Proving Temple's hypothesis for ¹Σ⁺, ³Σ⁺ and ³Π in CHeH⁷⁺ (line with spacings R and 3R/2, R = 0.8 bohr)

Two electrons move in the continuum around fixed nuclei: H, He and C lie on a line in that order, with spacings R and 3R/2, where R = 0.8. In atomic units Ĥ = h₁ + h₂ + 1/r₁₂, with h = −∇²/2 − 1/r_H − 2/r_He − 6/r_C. Energies omit the nuclear repulsion, 2/0.8 + 12/1.2 + 6/2 = 15.5. The point group is C∞v, of whose rotations about the z axis only multiples of 45° are used to sort the states. In each of the sectors ¹Σ⁺ (totally symmetric), ³Σ⁺ and ³Π (transforming like x), the levels are E₀ ≤ E₁ ≤ …, with each multiplet counted once. How much repulsion must a bound on E₁ keep for Temple's inequality to bound E₀?

Bounds are rounded outwards (lower ones and ρ down, upper ones up). Gaps and widths come from the printed numbers, and the gaps are rounded up.

For a normalized ψ of K symmetrized correlated Gaussians, λ = ⟨Ĥ⟩ is an upper bound and r = (Ĥ − λ)ψ is the residual. If λ < ρ ≤ E₁, then (Ĥ − E₀)(Ĥ − ρ) ≥ 0, which gives Temple's E₀ ≥ λ − ‖r‖²/(ρ − λ). Even with half its kinetic energy, h is certified to stay above −42. So with T the electrons' kinetic energy and any s > 0, Ĥ + c ≥ (T + s)/2 for c = 84 + s/2. Dividing the product by Ĥ + c discounts the residual's short wavelengths, and gives the weighted bound E₀ ≥ λ − μ(ρ + c)/(ρ − λ) for a certified μ ≥ 2⟨r|(T + s)⁻¹|r⟩. Both norms are rounded up far enough to cover the rounding of λ.

The states of h below −1.82 are counted by the eigenvalues above 1 of its Birman–Schwinger kernel. Expanding that in 1950 Sturmians, with a bound on the rest, shows that eigenvalue number 32 is at most 0.98, so there are only 31: 11×σ + 6×π + 3×δ + φ. Gaussian orbitals |i⟩ approximate those, and 4×σ + 2×π more, marked °, allow for correlation. Bounds on their residuals prove h ≥ Σ eᵢ|i⟩⟨i| − 1.82(1 − P), where P projects on all 39. These are the main ones used below, with their radius about the centre of charge, their mean inverse distance from each kind of centre (which shows where they sit) and their e:

orbital | √⟨r²⟩ | ⟨1/r_H⟩ | ⟨1/r_He⟩ | ⟨1/r_C⟩ | e
1σ | 0.563 | 0.50 | 0.84 | 6.00 | −20.185
2σ | 0.807 | 0.95 | 2.10 | 1.19 | −8.331
1π | 0.950 | 0.52 | 0.82 | 1.52 | −6.549
3σ | 1.25 | 0.41 | 0.60 | 1.56 | −6.069
4σ | 1.1 | 1.22 | 1.48 | 1.19 | −5.676
2π | 1.4 | 0.73 | 0.96 | 0.82 | −4.239
5σ | 1.7 | 0.81 | 1.02 | 0.68 | −4.023
3π | 2.0 | 0.39 | 0.52 | 0.74 | −3.311
6σ | 1.9 | 1.02 | 0.82 | 0.76 | −3.189
7σ | 2.4 | 0.31 | 0.40 | 0.74 | −3.058
4π | 2.1 | 0.66 | 0.63 | 0.59 | −2.689
5π | 2.6 | 0.44 | 0.53 | 0.49 | −2.409
11σ | 3.8 | 0.23 | 0.28 | 0.44 | −1.864
7π° | 1.3 | 0.55 | 0.90 | 2.16 | −0.803
8π° | 1.5 | 0.47 | 0.76 | 2.18 | −0.098
14σ° | 1.3 | 0.55 | 0.97 | 2.85 | 0.347
15σ° | 1.2 | 0.49 | 0.78 | 6.10 | 1.266

Without repulsion a configuration has its bare energy, the sum of its e. A state with an electron outside P is only known to lie above −20.185 − 1.82 = −22.005, a ceiling on every bound from these orbitals. Bazley's projection restores part of the repulsion: by Cauchy–Schwarz, 1/r₁₂ is at least the operator that is (Q r₁₂ Q)⁻¹ on a set Q of configurations and 0 elsewhere, so that replacement lowers every level. A bound is set either by an eigenvalue of the matrix inside Q or by something left outside. Q starts from the lowest two configurations. Each later step adds the lowest one outside if that holds the bound down, and otherwise the one that gains most at that step. The first few give a certificate: with their bare energies D on a diagonal and a rounded matrix M ≥ Q r₁₂ Q, completing squares in D + M⁻¹ − x leaves as many negative ones as there are eigenvalues below x. That is done with the exact M⁻¹ and shown rounded, without terms under 0.0005, and rounding M and x can leave it a little below the table's row for the same configurations. The conclusions use each table's last row, and not these short certificates. Each table also shows how far below λ the two bounds on E₀ fall with that ρ, rounded up.

¹Σ⁺ has 15·16/2 (σ⊗σ) + 8·9/2 (π⊗π) + 3·4/2 (δ⊗δ) + 1·2/2 (φ⊗φ) = 163 configurations. With K = 128 (17 s), λ = −36.7534033, ‖r‖² = 6.06, s = 20, c = 94 and μ = 2.19×10⁻⁶.

added to Q | its bare energy | ρ set by | ρ | ρ − λ | Temple gap | weighted gap
nothing |  | 1σ 2σ | −28.516 | 8.2374033 | 0.736 | 0.0000175
(1σ)² | −20.185 − 20.185 = −40.370 | 1σ 2σ | −28.516 | 8.2374033 | 0.736 | 0.0000175
1σ 2σ | −20.185 − 8.331 = −28.516 | Q's matrix | −27.584 | 9.1694033 | 0.661 | 0.0000159
1σ 4σ | −20.185 − 5.676 = −25.861 | Q's matrix | −27.530 | 9.2234033 | 0.658 | 0.0000158
1σ 6σ | −20.185 − 3.189 = −23.374 | Q's matrix | −27.519 | 9.2344033 | 0.657 | 0.0000158
1σ 14σ° | −20.185 + 0.347 = −19.838 | Q's matrix | −27.509 | 9.2444033 | 0.656 | 0.0000158
1σ 15σ° | −20.185 + 1.266 = −18.919 | Q's matrix | −27.501 | 9.2524033 | 0.655 | 0.0000158
all 163 |  | Q's matrix | −27.444 | 9.3094033 | 0.651 | 0.0000157

Dropping the repulsion already gives ρ > λ. For the first three, with x = −27.531:

rows of M | rows of M⁻¹, to four decimals | diagonal of D + M⁻¹ − x
0.366  −0.057  −0.048 | 2.7819  0.1914  0.1513 | −10.0571
−0.057  1.084  −0.323 | 0.1914  1.0100  0.2598 | 0.0250
−0.048  −0.323  1.291 | 0.1513  0.2598  0.8452 | 2.5152

The quadratic form is about −10.057(v₁ − 0.019v₂ − 0.015v₃)² + 2.517(v₃ + 0.104v₂)² + 0.0012v₂². Outside Q nothing is below 1σ 3σ at −26.254, so E₁ ≥ −27.531, against the table's −27.530.

³Σ⁺ has 15·14/2 (σ⊗σ) + 8·7/2 (π⊗π) + 3·2/2 (δ⊗δ) = 136 configurations. With K = 256 (49 s), λ = −27.487506, ‖r‖² = 4.96, s = 20, c = 94 and μ = 1.33×10⁻⁵.

added to Q | its bare energy | ρ set by | ρ | ρ − λ | Temple gap | weighted gap
nothing |  | 1σ 3σ | −26.254 | 1.233506 | 4.03 | 0.000731
1σ 2σ | −20.185 − 8.331 = −28.516 | 1σ 3σ | −26.254 | 1.233506 | 4.03 | 0.000731
1σ 3σ | −20.185 − 6.069 = −26.254 | 1σ 4σ | −25.861 | 1.626506 | 3.05 | 0.000558
1σ 4σ | −20.185 − 5.676 = −25.861 | Q's matrix | −25.208 | 2.279506 | 2.18 | 0.000402
1σ 7σ | −20.185 − 3.058 = −23.243 | Q's matrix | −25.178 | 2.309506 | 2.15 | 0.000397
1σ 15σ° | −20.185 + 1.266 = −18.919 | Q's matrix | −25.154 | 2.333506 | 2.13 | 0.000393
1σ 11σ | −20.185 − 1.864 = −22.049 | Q's matrix | −25.136 | 2.351506 | 2.11 | 0.000390
all 136 |  | Q's matrix | −25.091 | 2.396506 | 2.07 | 0.000383

Dropping the repulsion already gives ρ > λ. For the first three, with x = −25.209:

rows of M | rows of M⁻¹, to four decimals | diagonal of D + M⁻¹ − x
1.105  −0.055  −0.302 | 0.9695  0.0636  0.2245 | −2.3375
−0.055  0.951  −0.032 | 0.0636  1.0566  0.0404 | 0.0116
−0.302  −0.032  1.313 | 0.2245  0.0404  0.8142 | 0.1622

The quadratic form is about −2.337(v₁ − 0.027v₂ − 0.096v₃)² + 0.184(v₃ + 0.253v₂)² + 0.0015v₂². Outside Q nothing is below 1σ 5σ at −24.208, so E₁ ≥ −25.209, against the table's −25.208.

³Π has 15·8 (σ⊗π) + 8·3 (π⊗δ) + 3·1 (δ⊗φ) = 147 configurations. With K = 256 (83 s), λ = −25.418510, ‖r‖² = 5.81, s = 20, c = 94 and μ = 2.34×10⁻⁵. This ψ also reaches ³Φ, which Bazley's bound puts above −22.025.

added to Q | its bare energy | ρ set by | ρ | ρ − λ | Temple gap | weighted gap
nothing |  | 1σ 2π | −24.424 | 0.994510 | 5.85 | 0.001638
1σ 1π | −20.185 − 6.549 = −26.734 | 1σ 2π | −24.424 | 0.994510 | 5.85 | 0.001638
1σ 2π | −20.185 − 4.239 = −24.424 | Q's matrix | −23.743 | 1.675510 | 3.47 | 0.000982
1σ 4π | −20.185 − 2.689 = −22.874 | Q's matrix | −23.727 | 1.691510 | 3.44 | 0.000973
1σ 7π° | −20.185 − 0.803 = −20.988 | Q's matrix | −23.710 | 1.708510 | 3.41 | 0.000963
1σ 5π | −20.185 − 2.409 = −22.594 | Q's matrix | −23.689 | 1.729510 | 3.36 | 0.000952
1σ 8π° | −20.185 − 0.098 = −20.283 | Q's matrix | −23.684 | 1.734510 | 3.35 | 0.000949
all 147 |  | Q's matrix | −23.672 | 1.746510 | 3.33 | 0.000943

Dropping the repulsion already gives ρ > λ. For the first three, with x = −23.728:

rows of M | rows of M⁻¹, to four decimals | diagonal of D + M⁻¹ − x
0.881  −0.177  −0.042 | 1.1663  0.1447  0.0449 | −1.8397
−0.177  1.526  −0.321 | 0.1447  0.6948  0.1079 | −0.0012
−0.042  −0.321  2.124 | 0.0449  0.1079  0.4880 | 1.3420

The quadratic form is about −1.840(v₁ − 0.079v₂ − 0.024v₃)² + 1.343(v₃ + 0.083v₂)² + 0.0009v₂². Outside Q nothing is below 1σ 3π at −23.496, so E₁ ≥ −23.728, against the table's −23.727.

Below, E₀ is enclosed by λ and the smallest gap. Separate Ritz calculations bound E₁ from above. The width of E₀'s enclosure is given relative to the ionization energy (the ion's ground energy, from a separate trial function, less this level's upper bound: −20.172 + 36.753 = 16.581 for ¹Σ⁺, −20.172 + 27.487 = 7.315 for ³Σ⁺, −20.172 + 25.418 = 5.246 for ³Π).

sector | leading configurations of E₀ → E₁ (uncertified) | E₀ | width | E₁ | E₁ − E₀
¹Σ⁺ | (1σ)² (99%) → 1σ 2σ (97%) | [−36.7534190, −36.7534033] | 0.000095% | [−27.444, −27.403] | [9.309, 9.351]
³Σ⁺ | 1σ 2σ (98%) → 1σ 3σ (87%) | [−27.487889, −27.487506] | 0.0052% | [−25.091, −25.054] | [2.396, 2.434]
³Π | 1σ 1π (97%) → 1σ 2π (96%) | [−25.419453, −25.418510] | 0.018% | [−23.672, −23.633] | [1.746, 1.787]

The second Ritz value of ψ's Gaussians, −27.299 in ¹Σ⁺ and −25.043 in ³Σ⁺, is above E₁ and would be a false ρ. The lowest triplet is ³Σ⁺, as the same methods give ³Π ≥ −25.419453, ³Δ ≥ −23.107, ³Φ ≥ −22.025 and at least −22.005 in every other sector.